Bounds on the electron separation of Ar¹⁶⁺ in its 2¹P state

Ar¹⁶⁺ has H = −½∇₁² − ½∇₂² − 18/r₁ − 18/r₂ + 1/r₁₂, in atomic units, in the continuum, with a fixed nucleus. ψ is its lowest ¹P state of odd parity, 2¹P. Enclose ⟨r₁₂⟩ and ⟨r₁₂²⟩, using Hylleraas trial functions φ: exponentials times polynomials in r₁, r₂ and r₁₂, integrated in interval arithmetic. Bounds are rounded outwards. Widths are taken from the printed bounds; other table entries, intermediate steps and diagnostics use unrounded values.

Temple's L is rounded down. The table's values of τ are rounded up.

Dropping the repulsion lowers every level, so the second ¹P level of Ar¹⁶⁺ is above the bare 1s3p energy, β = −162(1 + 1/9) = −180. The 286-term function has the energy U = −197.97792076 and variance 0.000379, so Temple gives L = U − 0.000379/17.98 ≈ −197.9779419.

φ = z₂ exp(−18r₁ − 8.5r₂) + (1 ↔ 2) has E ≈ −197.967935, so by Eckart its angle to the 2¹P state has tan θ ≤ τ = √((E − L)/(β − E)) = √(0.010007/17.968) ≈ 0.02360. Expanding ⟨ψ|A|φ⟩ about either state shows that their means differ by at most τ(Δ + Δ_ψ), with Δ and Δ_ψ the standard deviations of A in φ and ψ. For A ≥ 0, Cauchy–Schwarz also gives Weinhold's ⟨A⟩ ≥ (a − τΔ)²/(a(1 + τ²)). The gap limits Δ_ψ: Aψ holds the excitation energy ½⟨|∇A|²⟩, so Δ_ψ² ≤ ⟨|∇A|²⟩/(2(β − U)).

For A = r₁₂, φ's direct term is 0.3070 and its exchange term −0.006745, so the mean is a ≈ 0.3003, with Δ = 0.1407. Here |∇A|² = 2, so Δ_ψ² ≤ 1/17.98, and ⟨A⟩ ≤ 0.3003 + 0.02360×(0.1407 + 0.2358) ≈ 0.3092. From below, ⟨A⟩ ≥ (0.3003 − 0.02360×0.1407)²/(0.3003×1.0006) > 0.2934.

For A = r₁₂², φ's direct term is 3529/31212 and its exchange term −0.003103, so the mean is a ≈ 0.1100, with Δ = 0.1045. Here |∇A|² = 8A, so Δ_ψ² ≤ 0.2225X for the unknown X = ⟨A⟩. Then X ≤ 0.1124 + 0.01113√X, and X ≤ 0.1163. From below, ⟨A⟩ ≥ (0.1100 − 0.02360×0.1045)²/(0.1100×1.0006) ≈ 0.1050.

Each row takes the same L, and all terms up to a total degree, with the exponents (18, 8.5) from degree 1 and (20, 11) from degree 6. The coefficients minimize E, but at degree 1 they are then rounded to two digits:
degree | terms | seconds | E − L | τ | ⟨r₁₂⟩ in φ | in ψ | ⟨r₁₂²⟩ in φ | in ψ
0 | 1 | 0.68 (mostly shared set-up) | 0.0100 | 0.0236 | 0.3003 | [0.293, 0.310] | 0.1100 | [0.105, 0.117]
1 | 4 | 0.13 | 0.00441 | 0.0157 | 0.3021 | [0.297, 0.308] | 0.1112 | [0.1079, 0.1154]
2 | 10 | 0.22 | 0.00119 | 0.00814 | 0.3020 | [0.2997, 0.3051] | 0.1111 | [0.1093, 0.1133]
3 | 20 | 0.28 | 0.000316 | 0.00420 | 0.3020 | [0.3007, 0.3036] | 0.1111 | [0.1101, 0.1122]
4 | 35 | 0.51 | 0.000101 | 0.00238 | 0.30198 | [0.3013, 0.3029] | 0.11108 | [0.1105, 0.1118]
6 | 84 | 2.9 | 2.21×10⁻⁵ | 0.00111 | 0.30198 | [0.30166, 0.30240] | 0.11108 | [0.11084, 0.11137]
8 | 165 | 8.0 | 2.12×10⁻⁵ | 0.00109 | 0.30198 | [0.30167, 0.30239] | 0.11108 | [0.11084, 0.11137]
10 | 286 | 22 | 2.11×10⁻⁵ | 0.00109 | 0.30198 | [0.30167, 0.30239] | 0.11108 | [0.11084, 0.11137]

The last intervals are 0.24% and 0.48% of their middles wide. From degree 6 on, most of E − L is Temple's own gap U − L, so that only a better L would help much. The largest function's spreads are 0.141 and 0.105, against the bounds on Δ_ψ of 0.236 and 0.158. What follows uses the last row. So r₁₂ has a standard deviation in [0.1392, 0.1428]. Jensen's inequality then gives ⟨1/r₁₂⟩ ≥ 1/0.30239 ≈ 3.30, against the largest function's 4.368.